28 electrons with spin and two valleys in a two-dimensional parabolic dot

N = 28 electrons with spin and two valleys have H = Σ½(pᵢ² + rᵢ²) + ΣV(rᵢⱼ) on ℝ², in oscillator units, with V = 4/r for each of 378 pair distances r. E is the ground-state energy.

Bounds are rounded outwards (lower ones down, upper ones up), and the constants in the tangent bound in the safe direction. Gaps come from the printed numbers.

Filling shells gives 4 × 1 + 8 × 2 + 12 × 3 + 4 × 4 = 72 for V = 0, of which 71 is internal. Keeping fractions x of the internal kinetic energy and y of the trap leaves 71√(xy).

Tangent: convexity in r² gives 1/r ≥ 3/(2 × 4.9) − r²/(2 × 4.9³). Over 378 pairs that uses 28 × 4/4.9³ ≤ 0.95199 of the trap, so E ≥ 1 + 71√0.04801 + 2268/4.9, at least 479.41.

Pairs: give them 0.9 of the kinetic energy and 0.99 of the trap, as 1.8p²/28 + 0.99r²/56 + 4/r each. Its levels are certified to be at least 1.2988 if even and 1.3016 if odd, and the Young diagram [4⁷] allows the most even pairs, (378 − 42)/2 = 168. So E ≥ 1 + 71√(0.1 × 0.01) + 168 × 1.2988 + 210 × 1.3016 ≥ 494.77. Giving them everything, as Hall and Post do, yields 495.47, which is better.

Onsager: centre a countercharge 28 on the centre of mass, ρ = 0, with surface density ∝ √(6.5² − ρ²). In the plane its potential is at least 21π(1 − ρ²/84.5)/6.5, and its self-energy is 235.2π/6.5. Spreading each electron on a sphere of radius 6.5/√84 costs at most √84/6.5. As field energy is positive, ΣV + 0.96092 × ½Σρᵢ² ≥ 4 × (170.516 − 39.481) up to rounding, so E ≥ 1 + 71√0.03908 + 524.140, at least 539.17.

From above, average the C(16, 4) determinants of least quanta at internal frequency Ω. By relative quanta q, with 1/r in units of √(πΩ/2):
q | pairs | ⟨1/r⟩ | product
0 | 2457/32 | 1 | 76.781
1 | 2125/16 | 1/2 | 66.406
2 | 2115/32 | 1/2 | 33.047
3 | 559/8 | 3/8 | 26.203
4 | 687/32 | 3/8 | 8.051
5 | 165/16 | 5/16 | 3.223
6 | 21/32 | 5/16 | 0.205
The sum is 213.916, so the energy is 1 + 35.5(Ω + 1/Ω) + 1072.416√Ω, and Ω = 0.16 gives E ≤ 657.53.

Relative to the shift 657.53 − 72, the gaps are 30% for the tangent, 28% for pairs and 20% for Onsager, so 539.17 ≤ E ≤ 657.53.

For other N:
N | free | tangent point | tangent bound | radius | Onsager | Ω | upper
14 | 26 | 3.9 | 146.91 | 5.2 | 150.55 | 0.18 | 201.72
27 | 68 | 4.85 | 450.69 | 6.4 | 504.71 | 0.16 | 618.08
29 | 76 | 4.95 | 508.78 | 6.55 | 574.28 | 0.16 | 697.90
56 | 200 | 6.15 | 1541.72 | 8.15 | 1852.15 | 0.14 | 2121.52